A particle in a convex pentagon

The vertices are A(0, 0), B(7, 3), C(9, 5), D(7, 7) and E(1, 7). Bound the lowest eigenvalue λ of the continuum −∇² with hard walls.

Bounds are rounded outwards (lower ones down, upper ones up), and mean energies are rounded up. Gaps and errors come from the printed bounds.

Each side has a linear function d that vanishes on it, and a point's distance from it is d/|∇d|.

side | function | length | value at (4, 5) | length/distance
AB | d₁ = 7y − 3x | √58 | 23 | 58/23
BC | d₂ = y + 4 − x | 2√2 | 5 | 4/5
CD | d₃ = 14 − x − y | 2√2 | 5 | 4/5
DE | d₄ = 7 − y | 6 | 2 | 3
EA | d₅ = 7x − y | 5√2 | 23 | 50/23

The area is S = 39, the perimeter P = 26.344, and the last column adds up to Q = 9.2957. As 7d₁ + 46d₄ + 3d₅ = 322, the inradius is R ≤ 322/(7√58 + 46 + 15√2) ≤ 2.672. With j = 2.4048255… the first zero of J₀, the classical inequalities for convex regions give:

name | inequality | bound
Hersch | λ ≥ (π/2R)² | 0.3455
Makai | λ ≥ (πP/4S)² | 0.2814
Faber–Krahn | λ ≥ πj²/S | 0.4658
Pólya–Szegő | λ ≤ j²Q/2S | 0.6893
Pólya | λ ≤ (πP/2S)² | 1.126

Next, |∇ψ|² = (1/10)(∂xψ − 3∂yψ)² + (1/10)(3∂xψ + ∂yψ)². The longest chords in these directions are (23/12)×(1, −3) (between E and (35/12, 5/4)) and (29/10)×(3, 1) (between C and (3/10, 21/10)). On a chord t×v, the squared derivative along v costs at least π²/t², so λ ≥ π²(72/2645 + 10/841) ≥ 0.3860.

Barta's bound is the infimum of −∇²φ/φ for a positive φ. With φ = d₁ d₃^0.4 d₄^0.7 d₅^0.9 that ratio is

0.48/d₃² + 0.21/d₄² + 4.5/d₅² + 3.2/(d₁d₃) + 9.8/(d₁d₄) + 50.4/(d₁d₅) − 0.56/(d₃d₄) + 4.32/(d₃d₅) − 1.26/(d₄d₅).

Exact Bernstein coefficients on 15 triangles show it to be at least 0.361. At (3.5, 4.7), where d = (22.4, 5.2, 5.8, 2.3, 19.8), it is 0.3619. This bound is below Faber–Krahn's.

Crouzeix–Raviart elements prove λ₂ ≥ 1.09, so Temple's bound is mean − variance/(1.09 − mean). The trial states are d₁d₂d₃d₄d₅ times a polynomial. The mean energy and variance below belong to the polynomial that is best for Temple, and Rayleigh's upper bound has its own.

degree | terms | mean | variance | Temple | Rayleigh | gap/Rayleigh | time
0 | 1 | 0.6731 | 0.2525 | 0.0674 | 0.6731 | 90% | 8 ms
1 | 3 | 0.58822 | 0.07013 | 0.4484 | 0.5819 | 23% | 10 ms
2 | 6 | 0.6434 | 0.0673 | 0.4927 | 0.5772 | 15% | 10 ms
4 | 15 | 0.6657 | 0.0501 | 0.5476 | 0.5727 | 4.4% | 20 ms
6 | 28 | 0.6717 | 0.0470 | 0.5593 | 0.5711 | 2.1% | 30 ms
8 | 45 | 0.6682 | 0.04449 | 0.5627 | 0.57052 | 1.4% | 60 ms

Lehmann–Goerisch with 521 quintic finite-element functions gives 0.5700432 ≤ λ ≤ 0.5700438. Measured from the latter, Temple's error at degree 8 is about 15 times Rayleigh's. At B, with 158.2°, ψ grows as r^1.14, but these polynomials as r².